12 repelling beads joined by 11 springs into a tree

Classical beads a to l move in three dimensions. Each of the springs ab, bc, cd, ck, cl, de, dg, di, ef, gh, ij has the energy r²/2, and each of the 66 pairs of beads adds −ln r, r being their distance. Springs can cross. Enclose the lowest energy E₀.

Bounds are rounded outwards (lower ones down, upper ones up), the best c down, and energies in other dimensions up. Unless stated otherwise, gaps come from the printed bounds.

For any w > 0, −ln r ≥ m(w) − wr²/2 with m = (1 + ln w)/2, and equality at w = 1/r². Giving each pair a weight w leaves Σ m(w) plus a quadratic form in the positions, with the matrix Ω = L − L(w), where L is the springs' graph Laplacian and L(w) that of the weights. So Ω ⪰ 0 proves E₀ ≥ Σ m(w).

Equal weights. The degrees are 1, 2, 4, 4, 2, 1, 2, 1, 2, 1, 1, 1, and det(λ − L) = λ(λ − 1)(λ² − 3λ + 1)²(λ⁶ − 15λ⁵ + 82λ⁴ − 202λ³ + 225λ² − 97λ + 12). Its lowest nonzero root, 0.2039, must cover the eigenvalue 12w of L(w), so w = 0.01699 (rounded down) and E₀ ≥ −101.48.

Paths. There are 11, 16, 21, 15, 3 pairs at graph distances D = 1, 2, 3, 4, 5. Try w = c/D². By Cauchy–Schwarz a pair's r² is at most D times the sum of r² along a shortest path, so it loads each spring there by c/D, shared equally among such paths. The loads, divided by c, are
cd: 1 + 6/2 + 13/3 + 12/4 + 3/5 = 11.9333
de dg di: 1 + 4/2 + 8/3 + 6/4 + 1/5 = 7.3667
bc: 1 + 4/2 + 6/3 + 6/4 + 3/5 = 7.1
ck cl: 1 + 3/2 + 4/3 + 3/4 = 4.5833
ef gh ij: 1 + 1/2 + 3/3 + 5/4 + 1/5 = 3.95
ab: 1 + 1/2 + 3/3 + 3/4 + 3/5 = 3.85
Loads up to 1 keep Ω ⪰ 0, so c ≈ 0.08380. The unrounded c gives m ≈ −0.7397, −1.4328, −1.8383, −2.1260, −2.3491 and E₀ ≥ −108.61. Testing Ω directly allows c = 0.1507, for −89.24.

Free weights. E is convex in the Gram matrix of the beads, so its minimum in 11 dimensions is easy to find, and its unrounded distances give the best w, here rounded down.
pairs | D | r | w | m | r in 3D
ab | 1 | 1.808 | 0.305 | −0.0937 | 1.81
bc | 1 | 2.917 | 0.117 | −0.5728 | 2.93
cd | 1 | 4.203 | 0.0565 | −0.9368 | 4.21
ck cl | 1 | 1.618 | 0.382 | 0.0188 | 1.60
de dg di | 1 | 2.689 | 0.138 | −0.4903 | 2.68–2.69
ef gh ij | 1 | 1.791 | 0.311 | −0.0840 | 1.79
ac | 2 | 4.725 | 0.0447 | −1.0539 | 4.73
bd | 2 | 7.025 | 0.0202 | −1.4510 | 7.06
bk bl | 2 | 2.857 | 0.122 | −0.5519 | 2.83
ce cg ci | 2 | 6.078 | 0.027 | −1.3060 | 6.09
df dh dj | 2 | 4.480 | 0.0498 | −0.9999 | 4.47–4.49
dk dl | 2 | 5.162 | 0.0375 | −1.1417 | 5.17
eg ei gi | 2 | 3.941 | 0.0643 | −0.8721 | 3.92–3.94
kl | 2 | 2.568 | 0.151 | −0.4452 | 2.56
ad | 3 | 8.814 | 0.0128 | −1.6792 | 8.85
ak al | 3 | 4.476 | 0.0499 | −0.9989 | 4.45
be bg bi | 3 | 8.748 | 0.013 | −1.6714 | 8.67–9.01
cf ch cj | 3 | 7.623 | 0.0172 | −1.5314 | 7.64
eh ej fg fi gj hi | 3 | 5.379 | 0.0345 | −1.1834 | 5.35–5.38
ek el gk gl ik il | 3 | 6.933 | 0.0208 | −1.4364 | 6.67–7.39
ae ag ai | 4 | 10.479 | 0.0091 | −1.8497 | 10.37–10.82
bf bh bj | 4 | 10.157 | 0.00969 | −1.8183 | 10.03–10.52
fh fj hj | 4 | 6.526 | 0.0234 | −1.3775 | 6.49–6.52
fk fl hk hl jk jl | 4 | 8.411 | 0.0141 | −1.6308 | 8.05–9.02
af ah aj | 5 | 11.828 | 0.00714 | −1.9710 | 11.65–12.31
Ω has the diagonal 0.489, 1.246, 2.885, 3.272, 1.263, 0.461, 1.263, 0.461, 1.263, 0.461, 0.153, 0.153, and exact elimination finds only the positive pivots 0.489, 0.258, 0.277, 0.826, 0.859, 0.005, 0.616, 0.002, 0.02, 0.0005, 0.001. So E₀ ≥ −78.999. Weights of 14 digits (0.01 s) give −78.938, and with the best of 150 descents in 3D,
−78.938 ≤ E₀ ≤ −78.902.

Relative to the spring energy, which the virial theorem fixes at 33, the gap is 68% with equal weights, 90% with paths, 31% with the best c and 0.11% with free weights. The relaxed optimum spans 5 dimensions (numerically), with Σx² = 188, 29.1, 29.1, 3.30, 3.07 along its principal axes. The trial has Σx² = 189, 32.0, 31.6. Of the gap, from unrounded values, 0.2% is the quadratic form Ω, and the tangents lose 99.8%, led by the rows of fk (45.0%), ek (35.7%) and af (5.8%). The best energies found in 1D (−62.117) and in 2D (−78.013) obey the same bound.